Frustrating spins 1 on a 9-site fragment of the kagome lattice

All 9 sites have spin s = 1. H = Σ J Sᵢ·Sⱼ over 11 bonds:
J = 1 on 1–5, 2–3, 3–4, 3–6, 4–5, 4–7, 7–8, 7–9
J = x on 2–6, 5–7, 8–9
As x rises from 0, bound the first point x* at which the ground state's total spin changes.

Bounds are rounded outwards (lower ones down, upper ones up), and the intercepts and slopes of the states' lines are rounded up. Percentages come from the printed bounds.

Write H = A + xB. For x ≤ 0, Lieb–Mattis applies to the sublattices {1,2,4,6,8,9} and {3,5,7}, of spins 6×1 = 6 and 3×1 = 3, so S = 3. Let E be the lowest energy with S = 3, and F that of the other 9 sectors. Certified diagonalization (0.4 s) gives, at x = 0:
S | multiplets | energy ≥ | slope ⟨B⟩ ≤
0 | 232 | −9.314 | 2.465
1 | 603 | −9.881 | 2.503
2 | 750 | −10.268 | 2.587
3 | 672 | −10.627 | 2.665
4 | 468 | −8.955 | 2.462
5 | 258 | −6.661 | 2.654
6 | 111 | −3.993 | 2.715
The 3 sectors left out have energy ≥ −0.804.

Split B into solvable pieces:
  S₂·S₆ ≥ −1×(1 + 1) = −2
  S₅·S₇ ≥ −1×(1 + 1) = −2
  S₈·S₉ ≥ −1×(1 + 1) = −2
So B ≥ −2 − 2 − 2 = −6. By Weyl, F ≥ −10.268 − 6x while E's state at x = 0 gives E ≤ −10.626 + 2.665x, so x* ≥ 0.358/8.665 ≥ 0.0413.

E and F are concave, so they lie above their chords and below their states' lines ⟨A⟩ + x⟨B⟩. The spin holds while one of E's lines is under F's chords, and has changed once one of F's lines is under E's chords. A coarse scan first finds the spin changed at x = 1, so start there.
x = 1: E ≥ −8.51 with line −7.234 − 1.275x, and F ≥ −10.27 (S = 1) with line −7.879 − 2.389x.
  −10.626 + 2.665x minus F's chord is −0.358 at 0 and 2.309 at 1, so x* ≥ 1×0.358/2.667 ≥ 0.13.
  −7.879 − 2.389x minus E's chord is 2.748 at 0 and −1.758 at 1, so x* ≤ 1×2.748/4.506 ≤ 0.61.
x = 0.5: E ≥ −9.362 with line −10.538 + 2.353x, and F ≥ −9.307 (S = 2) with line −9.471 + 0.331x.
  [0, 0.5] is safe: at worst, at 0.5, −9.361 < −9.307.
  −10.538 + 2.353x minus F's chord is −0.0545 at 0.5 and 2.085 at 1, so x* ≥ 0.5 + 0.5×0.0545/2.1395 ≥ 0.512.
  −9.471 + 0.331x minus E's chord is 0.0565 at 0.5 and −0.63 at 1, so x* ≤ 0.5 + 0.5×0.0565/0.6865 ≤ 0.542.
x = 0.55: E ≥ −9.2454 with line −10.5134 + 2.3057x, and F ≥ −9.3496 (S = 1) with line −8.3967 − 1.7324x.
  −10.538 + 2.353x minus F's chord is −0.0545 at 0.5 and 0.10575 at 0.55, so x* ≥ 0.5 + 0.05×0.0545/0.16025 ≥ 0.5170.
  −8.3967 − 1.7324x minus E's chord is 0.0991 at 0.5 and −0.10412 at 0.55, so x* ≤ 0.5 + 0.05×0.0991/0.20322 ≤ 0.5244.
x = 0.52: E ≥ −9.315 with line −10.5287 + 2.3344x, and F ≥ −9.3001 (S = 2) with line −9.4616 + 0.311x.
  [0.5, 0.52] is safe: at worst, at 0.52, −9.314 < −9.301.
  −10.5287 + 2.3344x minus F's chord is −0.014712 at 0.52 and 0.10482 at 0.55, so x* ≥ 0.52 + 0.03×0.014712/0.119532 ≥ 0.5236.

So 0.5236 ≤ x* ≤ 0.5244. The width is 0.15% of the lower end, and Weyl's bound reached 7.9% of that end. To first order in x, S = 2 would cross at (−10.268 + 10.627)/(2.665 − 2.587) ≈ 4.60. Classical spins start to cant near 0.500. Further diagonalization finds a ground state with S = 1 at x = 0.526 and 1; S = 0 at x = 1.5; S = 1 at x = 2, 3, 5 and 10.